A moment bootstrap for the ionic t–V model on the chain at n = 1/2

Spinless fermions move on an infinite one-dimensional lattice with sites A and B in each cell. Each cell's bonds, with the far end's cell offset in brackets, are A–B, B–A(1). Each site has two bonds.

  H = Σ_bonds [−t T_ij + V q_i q_j] + Σ_sites ε q_i,

with T_ij = c†_i c_j + h.c. and q_i = n_i − ½. Here t = 1 and V = 2; ε = 0.5 on A; ε = −0.5 on B. There are n = 1/2 fermions per site, or 1 per cell, and e is the ground-state energy per site. Which families of operators raise the lower bound on e most?

Bounds on e are rounded outwards (lower ones down, upper ones up). Gaps and percentages come from the rounded bounds.

For any operators O_a, the matrix ⟨O_a† O_b⟩ is positive semidefinite. The expectation values (moments) of a ground state averaged over the symmetries of H, particle–hole included, obey this. So the least energy of all symmetric moments that do, and that have the given density, is a lower bound, which a sum of squares certifies. Sites are named by position, so B1 is site B of cell 1. The equations of motion
  [c(A1), H] = −[c(B0) + c(B1)] + 0.5 c(A1) + 2 [q(B0) + q(B1)] c(A1),
  [c(B0), H] = −[c(A0) + c(A1)] − 0.5 c(B0) + 2 [q(A0) + q(A1)] c(B0)
suggest which O to try.

Positive density matrices on single bonds, kept throughout, give e ≥ −1.530777. At that optimum the amplitudes g = ⟨c†_i c_j⟩ around site A have Σg² = 2 × 0.4851² ≈ 0.471, above Pauli's limit ⟨n⟩(1 − ⟨n⟩) = 0.379 × 0.621 ≈ 0.235. Operators are taken from windows: those of radius 0 to 15, counted in bonds, around the sites A0 B0 A1 B1 A2 B2 A3 B3 hold 8, 10, 12, 14, …, 36 and 38 sites. Taking as O every c_i and c†_i in the largest window gives −1.201419. With windows of radius 0, 1, 2, 3, 5, 8, 12 and 15 this bound is −1.207107, −1.203854, −1.202533, −1.201952, −1.201552, −1.201438, −1.201420 and −1.201419.

Upper bounds come from trial states. Uncorrelated sites, filled at random so as to minimize just the on-site terms, have energy −0.75. A Hartree–Fock state with about equal densities on equivalent sites gives e ≤ −1.024777. A matrix-product state of bond dimension 16 gives e ≤ −1.028347. A gap is the distance from a lower bound to −1.028347, relative to the energy −0.75 + 1.028347 = 0.278347 gained over the uncorrelated sites.

Each round now tries every remaining family and keeps the best. One-site operators fill the window of radius 7, and the others that of radius 6, which has 19 bonds. Here a pair i, j is a bond; a triple i, j, k is any three connected sites; l is two bonds from i. Adjoints are included. The 7-site ρ is the density matrix of the sites A0 B0 A1 B1 A2 B2 A3. A ground state also has ⟨[H, O]⟩ = 0, which is tried for number-conserving O of low degree whose equation needs no new moments. Each entry is the rise of the rounded lower bound, in percent of the distance 0.173072 from −1.201419 to the upper bound, and 0 stands for anything under 0.05.
family | new moments at first | round 1 | round 2
{n_i, c†_i c_j} | 74 | 91.3 | 0
c_i c_j | 18 | 9.2 | 0
q_i c_j | 107 | 96.7 | 0.2
c†_i c_j c_k | 180 | 0 | 0.1
q_i q_j c_k | 184 | 78.4 | 0.2
c_i c_j c_k | 20 | 0 | 0
c_i c_l | 18 | 0 | 0
7-site ρ | 697 | 99.7 | kept
⟨[H, O]⟩ = 0 | 0 | no equations | 0
Most of what q_i c_j offered in round 1 is also supplied by 7-site ρ. Most of what {n_i, c†_i c_j} offered in round 1 is also supplied by 7-site ρ.

In the ladder each row adds to those above it. The last columns are some uncertified means at one optimum. Sums and limits use their unrounded values.
added | moments | largest matrix | seconds for this solve alone | lower bound | gap | q_i on A | q_i on B | T_ij | q_i q_j | Σg² | Pauli's limit
bonds only | 3 | 2 | <0.1 | −1.530777 | 181% | −0.121 | 0.121 | 0.970 | −0.250 | 0.471 | 0.235
c_i | 39 | 38 | <0.1 | −1.201419 | 62% | −0.219 | 0.219 | 0.592 | −0.250 | 0.175 | 0.202
7-site ρ | 736 | 38 | 1 | −1.028874 | 0.19% | −0.352 | 0.352 | 0.477 | −0.188 | 0.114 | 0.126
q_i c_j | 819 | 76 | 1 | −1.028576 | 0.082% | −0.354 | 0.354 | 0.476 | −0.188 | 0.113 | 0.125
all the others at once | 1487 | 184 | 6 | −1.028423 | 0.027% | −0.355 | 0.355 | 0.475 | −0.188 | 0.113 | 0.124

From the bound −1.028576 after round 2, leaving out 7-site ρ costs 0.005505; c_i costs 0.001438; q_i c_j costs 0.000298.

Result: −1.028423 ≤ e ≤ −1.028347, a gap of 0.027%. The best mean-field energy found, −1.024777, is too high by 0.003570 to 0.003646.